Glauber dynamics of the Ising ferromagnet in a field on the triangular lattice with a site on every edge

Every site of the triangular lattice with a site on every edge (each corner site has 6 neighbours; each edge site has 2 neighbours) has a spin + or −. A configuration's weight has a factor 3/2 per bond with equal spins and 2 per +. At rate 1 each site is redrawn given the rest. Bound the generator's least nonzero decay rate Δ, for all large periodic systems whose sides are multiples of 6 cells.

All bounds and ranges are rounded outwards (lower limits down, upper ones up). The percentage width comes from the printed bounds.

Dobrushin's bound. A one-site difference between two coupled copies heals at rate 1. It spreads to a neighbour no faster than its influence, the total variation by which it changes that neighbour's law. So Δ ≥ 1 − Σ influence. Throughout, outside neighbours are treated as independent, even if shared or adjacent, which only adds cases. A site's law, as one neighbour (the partner) changes, with one row for each value of its odds:
other neighbours | odds +:− without the partner | P(+) if the partner is +, − | influence (decimals rounded up)
corner site:
+++++ | 243:16 | 729/761, 81/89 | 0.0479
++++− | 27:4 | 81/89, 9/11 | 90/979
+++−− | 3:1 | 9/11, 2/3 | 5/33
++−−− | 4:3 | 2/3, 8/17 | 10/51
+−−−− | 16:27 | 8/17, 32/113 | 360/1921
−−−−− | 64:243 | 32/113, 128/857 | 0.1339
edge site:
+ | 3:1 | 9/11, 2/3 | 5/33
− | 4:3 | 2/3, 8/17 | 10/51
Here weighting corner and edge sites 7:4 multiplies each term by the neighbour's weight over the site's, and 1 − max((24/7)·10/51, (7/2)·10/51) gives Δ ≥ 16/51.

Pairs. Minus the generator is a sum H of projectors hₓ = 1 − (conditional average over site x), which commute unless adjacent, so H² ≥ H + Σ{h,h′} over bonds. Also {h,h′} ≥ −c(th + h′/t) for any t > 0, with c the two sites' maximal correlation given the rest. The largest distinct values:
their odds without each other | joint weights | c²
4:3, 4:3 | [[16,8], [8,9]] | 80²/(24·17·24·17) = 100/2601
So the largest c equals the largest influence, and this gains nothing on Dobrushin.

The coefficient of h may depend on the other sites, which h leaves alone. An exact check shows {h,h′} + ah + a′h′ ≥ 0 with these a, listed by the site's odds without its partner, for partner +, −:
corner site: 243:16 → 0.1, −0.03; 27:4 → 0.12, −0.01; 3:1 → 0.15, 0.03; 4:3 → 0.17, 0.06; 16:27 → 0.16, 0.09; 64:243 → 0.12, 0.1
edge site: 3:1 → 0.28, 0.17; 4:3 → 0.39, 0.28
Over its bonds, a site's a add up, for example, to −0.03 + 5·0.12 = 0.57 amid +++++− (corner); −2·0.01 + 4·0.15 = 0.58 amid ++++−− (corner); 3·0.03 + 3·0.17 = 0.6 amid +++−−− (corner); 4·0.06 + 2·0.16 = 0.56 amid ++−−−− (corner); 2·0.28 = 0.56 amid ++ (edge); 0.17 + 0.39 = 0.56 amid +− (edge); 2·0.28 = 0.56 amid −− (edge). The largest possible sum is 0.6, so Δ ≥ 0.4.

Clusters. A semidefinite program shares the products in H² among the bonds and the connected sets of k sites, so that each set's Σb{h,h′} + Σah is ≥ 0 for every boundary. Then Δ ≥ 1 − Σa, summed over the sets that contain a site.
k | shapes | boundary cases | Δ ≥ (each a constant) | Δ ≥ (each a depends on the neighbours) | unknowns in the latter | seconds
2 | 1 | 12 | 0.320 | 0.446 | 16 | 0.02
3 | 2 | 48 | 0.366 | 0.481 | 54 | 0.08
4 | 2 | 88 | 0.367 | 0.492 | 84 | 0.5
5 | 4 | 259 | 0.373 | 0.503 | 158 | 13
Without the positive products of non-neighbours, k = 5 gives 0.458.

Upper bound. Δ ≤ ⟨H²⟩/⟨H⟩ for any test function. Take Σεₓuₓ, with u = 1, −1 on +, − and ε of one sign, of size 2:1 on corner and edge sites. With dₓ = hₓuₓ, the ratio is 1 + 2Σ_bonds Re(ε*ε′)⟨dd′⟩/Σ_sites |ε|²⟨d²⟩. Each average lies between its extremes over all boundary conditions of a surrounding patch:
patch | ⟨d²⟩ corner | ⟨d²⟩ edge | ⟨dd′⟩ | Δ ≤
8 sites (0.01 s) | 0.41 to 0.632 | 0.647 to 0.858 | −0.118 to −0.063 | 0.704
10 sites (0.01 s) | 0.414 to 0.615 | 0.654 to 0.806 | −0.111 to −0.063 | 0.691
14 sites (0.02 s) | 0.421 to 0.58 | 0.669 to 0.721 | −0.0974 to −0.0657 | 0.649
20 sites (0.6 s) | 0.427 to 0.528 | 0.671 to 0.709 | −0.0873 to −0.0674 | 0.619
Per cell, the last is 1 + (−24·0.0674)/(4·0.528 + 3·0.709). So 0.503 ≤ Δ ≤ 0.619, a width of 19% of the upper bound.